Charge transfer with four strictly correlated electrons on 8 sites of a triangular lattice

A finite lattice model has four electrons, at most two per site. Along two unit vectors at 60°, the sites are A (0,0), B (1,0), C (0,1), D (4,0), E (5,0), F (4,1), G (6,1), H (4,2):

  A B     D E
   C       F   G
            H

The Coulomb pair energy 100/r is rounded to w = 100, 58, 50, 38, 33, 28, 25, 23, 22, 20, 19, 18, 17, 15 at squared distances r² = 1, 3, 4, 7, 9, 13, 16, 19, 21, 25, 28, 31, 36, 43. A pair on one site has w = 200. For 0 ≤ x ≤ 1 the mean occupations are ρ = A 1.4 − x, B 0.8, C 1.5 − x, D x, E 0.1, F 0.1, G 0.1, H x. A plan is a mixture of configurations (lists of occupied sites) with these means, and V(x) is the least mean repulsion of any plan.

The pair energies are
    A   B   C   D   E   F   G   H
A 200 100 100  25  20  22  15  19
B     200 100  33  25  28  18  23
C         200  28  22  25  17  22
D             200 100 100  38  50
E                 200 100  58  58
F                     200  50 100
G                         200  58
H                             200

Lower bounds. For a potential u on the sites, let c be the least of repulsion minus summed u over the 266 configurations. Averaging over a plan gives V(x) ≥ c + Σ u_i ρ_i(x), a line of slope u_D + u_H − u_A − u_C. Each u below is optimal at the stated x, and a configuration that attains c is in brackets.
1. At x = 0, u = (350, 255, 350, 33, 17, 24, 0, 14) has c = 700 − 1305 = −605 (AABC) and Σuρ = 1223.1 − 653x, so V ≥ 618.1 − 653x.
2. At x = 1, u = (30, 45, 36, 73, 67, 111, 0, 66) has c = 250 − 214 = 36 (ABDH) and Σuρ = 149.8 + 73x, so V ≥ 185.8 + 73x.
3. Lines 1 and 2 cross at x ≈ 0.60, where u = (152, 164, 158, 44, 25, 33, 0, 22) has c = 386 − 518 = −132 (ABCD) and Σuρ = 586.8 − 244x, so V ≥ 454.8 − 244x.
4. Lines 1 and 3 cross at x ≈ 0.40, where u = (255, 163, 258, 36, 17, 25, 0, 14) has c = 478 − 804 = −326 (AACD) and Σuρ = 878.6 − 463x, so V ≥ 552.6 − 463x.
5. Lines 2 and 3 cross at x ≈ 0.85, where u = (137, 149, 143, 68, 62, 72, 0, 22) has c = 375 − 501 = −126 (ABCF) and Σuρ = 538.9 − 190x, so V ≥ 412.9 − 190x.
6. Lines 1 and 4 cross at x ≈ 0.34, where u = (347, 255, 350, 36, 17, 25, 0, 14) has c = 478 − 1080 = −602 (AACD) and Σuρ = 1219 − 647x, so V ≥ 617 − 647x.
7. Lines 3 and 4 cross at x ≈ 0.45, where u = (156, 163, 258, 43, 24, 32, 0, 21) has c = 386 − 620 = −234 (ABCD) and Σuρ = 741.4 − 350x, so V ≥ 507.4 − 350x.
8. Lines 3 and 5 cross at x ≈ 0.78, where u = (139, 151, 145, 31, 25, 33, 0, 22) has c = 367 − 460 = −93 (ABCE) and Σuρ = 538.7 − 231x, so V ≥ 445.7 − 231x.
9. Lines 2 and 5 cross at x ≈ 0.86, where u = (38, 50, 44, 68, 62, 72, 0, 22) has c = 250 − 178 = 72 (ABDH) and Σuρ = 172.6 + 8x, so V ≥ 244.6 + 8x.
10. Lines 1 and 6 cross at x ≈ 0.18, where u = (350, 256, 350, 34, 17, 25, 0, 14) has c = 700 − 1306 = −606 (AABC) and Σuρ = 1224 − 652x, so V ≥ 618 − 652x.
11. Lines 3 and 7 cross at x ≈ 0.50, where u = (152, 163, 254, 43, 24, 32, 0, 21) has c = 386 − 612 = −226 (ABCD) and Σuρ = 729.8 − 342x, so V ≥ 503.8 − 342x.
12. Lines 2 and 9 cross at x ≈ 0.90, where u = (33, 45, 39, 73, 67, 111, 0, 66) has c = 250 − 217 = 33 (ABDH) and Σuρ = 158.5 + 67x, so V ≥ 191.5 + 67x.

Upper bounds. At both ends, and wherever the highest line changes, a plan attains it:
x = 0: 0.5 ABCC + 0.2 AABC + 0.1 AACE + 0.1 AACF + 0.1 ABCG costs 0.5·700 + 0.2·700 + 0.1·462 + 0.1·469 + 0.1·350 = 618.1.
Lines 1 and 10, x = 0.1: 0.4 ABCC + 0.1 AABC + 0.1 AACD + 0.1 AACF + 0.1 ABCE + 0.1 ABCG + 0.1 ABCH costs 0.4·700 + 0.1·700 + 0.1·478 + 0.1·469 + 0.1·367 + 0.1·350 + 0.1·364 = 552.8.
Lines 10 and 6, x = 1/5 = 0.2: 0.3 ABCC + 0.2 AACD + 0.2 ABCH + 0.1 ABCE + 0.1 ABCF + 0.1 ABCG costs 0.3·700 + 0.2·478 + 0.2·364 + 0.1·367 + 0.1·375 + 0.1·350 = 487.6.
Lines 6 and 4, x = 64.4/184 = 0.35: 0.35 ABCH + 0.15 ABCD + 0.15 ACCD + 0.1 ABCE + 0.1 ABCF + 0.1 ABCG + 0.05 AACD costs 0.35·364 + 0.15·386 + 0.15·481 + 0.1·367 + 0.1·375 + 0.1·350 + 0.05·478 = 390.55.
Lines 4 and 7, x = 45.2/113 = 0.4: 0.4 ABCH + 0.2 ABCD + 0.1 ABCE + 0.1 ABCF + 0.1 ACCD + 0.1 ACDG costs 0.4·364 + 0.2·386 + 0.1·367 + 0.1·375 + 0.1·481 + 0.1·223 = 367.4.
Lines 7 and 11, x = 3.6/8 = 0.45: 0.35 ABCH + 0.25 ABCD + 0.1 ABCF + 0.1 ACDG + 0.1 ACDH + 0.05 ABCE + 0.05 BCCE costs 0.35·364 + 0.25·386 + 0.1·375 + 0.1·223 + 0.1·244 + 0.05·367 + 0.05·469 = 349.9.
Lines 11 and 3, x = 49/98 = 0.5: 0.3 ABCH + 0.2 ABCD + 0.2 ACDH + 0.1 ABCE + 0.1 ABCF + 0.1 BCDG costs 0.3·364 + 0.2·386 + 0.2·244 + 0.1·367 + 0.1·375 + 0.1·234 = 332.8.
Lines 3 and 8, x = 9.1/13 = 0.7: 0.2 ABDH + 0.2 ACDH + 0.2 BCDH + 0.1 ABCE + 0.1 ABCF + 0.1 ABCH + 0.1 BCDG costs 0.2·250 + 0.2·244 + 0.2·256 + 0.1·367 + 0.1·375 + 0.1·364 + 0.1·234 = 284.
Lines 8 and 5, x = 32.8/41 = 0.8: 0.3 ABDH + 0.2 ACDH + 0.2 BCDH + 0.1 ABCF + 0.1 BCDG + 0.1 BCEH costs 0.3·250 + 0.2·244 + 0.2·256 + 0.1·375 + 0.1·234 + 0.1·250 = 260.9.
Lines 5 and 9, x = 168.3/198 = 0.85: 0.35 ABDH + 0.25 BCDH + 0.2 ACDH + 0.05 BCDG + 0.05 BCEF + 0.05 BCEH + 0.05 BCFG costs 0.35·250 + 0.25·256 + 0.2·244 + 0.05·234 + 0.05·300 + 0.05·250 + 0.05·238 = 251.4.
Lines 9 and 12, x = 53.1/59 = 0.9: 0.4 BCDH + 0.3 ABDH + 0.1 ACDH + 0.1 ADFG + 0.1 BCEH costs 0.4·256 + 0.3·250 + 0.1·244 + 0.1·250 + 0.1·250 = 251.8.
Lines 12 and 2, x = 5.7/6 = 0.95: 0.5 BCDH + 0.25 ABDH + 0.05 ADEH + 0.05 ADFG + 0.05 ADFH + 0.05 ADGH + 0.05 BCEH costs 0.5·256 + 0.25·250 + 0.05·272 + 0.05·250 + 0.05·316 + 0.05·205 + 0.05·250 = 255.15.
x = 1: 0.5 BCDH + 0.2 ABDH + 0.1 ADEH + 0.1 ADFH + 0.1 BDGH costs 0.5·256 + 0.2·250 + 0.1·272 + 0.1·316 + 0.1·220 = 258.8.
Mixing neighbouring plans attains it in between, so V is exact throughout. Its greatest sag below its end-to-end chord is 106.98, and relative to that the largest gap was 75% with 2 lines, 9.7% with 3, 4.9% with 4 to 6, 2.5% with 7 or 8, 0.35% with 9 or 10 and 0.25% with 11.

At a kink two potentials are optimal, so their difference stops a combination of counts n from fluctuating:
x | slope | in every optimal plan
0.1 | −653 → −652 | n(BDF) = 1
0.2 | −652 → −647 | 2n(D) − n(B) − 3n(A) = −4, and also n(AB) = 2
0.35 | −647 → −463 | n(ABC) = 3
0.4 | −463 → −350 | 106n(A) + 7n(BCG) = 120
0.45 | −350 → −342 | n(AC) = 2
0.5 | −342 → −244 | 97n(C) + n(AG) = 98
0.7 | −244 → −231 | n(EFGH) = 1
0.8 | −231 → −190 | 41n(F) + 39n(DE) + 2n(GH) = 41, and also n(DEF) = 1
0.85 | −190 → 8 | n(ABC) = 2
0.9 | 8 → 67 | 49n(H) + 44n(F) + 10n(DE) + 5n(G) = 59, and also n(DE) = 1
0.95 | 67 → 73 | n(AC) = 1
For any bias b between −190 and 8, V(x) − bx is least at x = 0.85.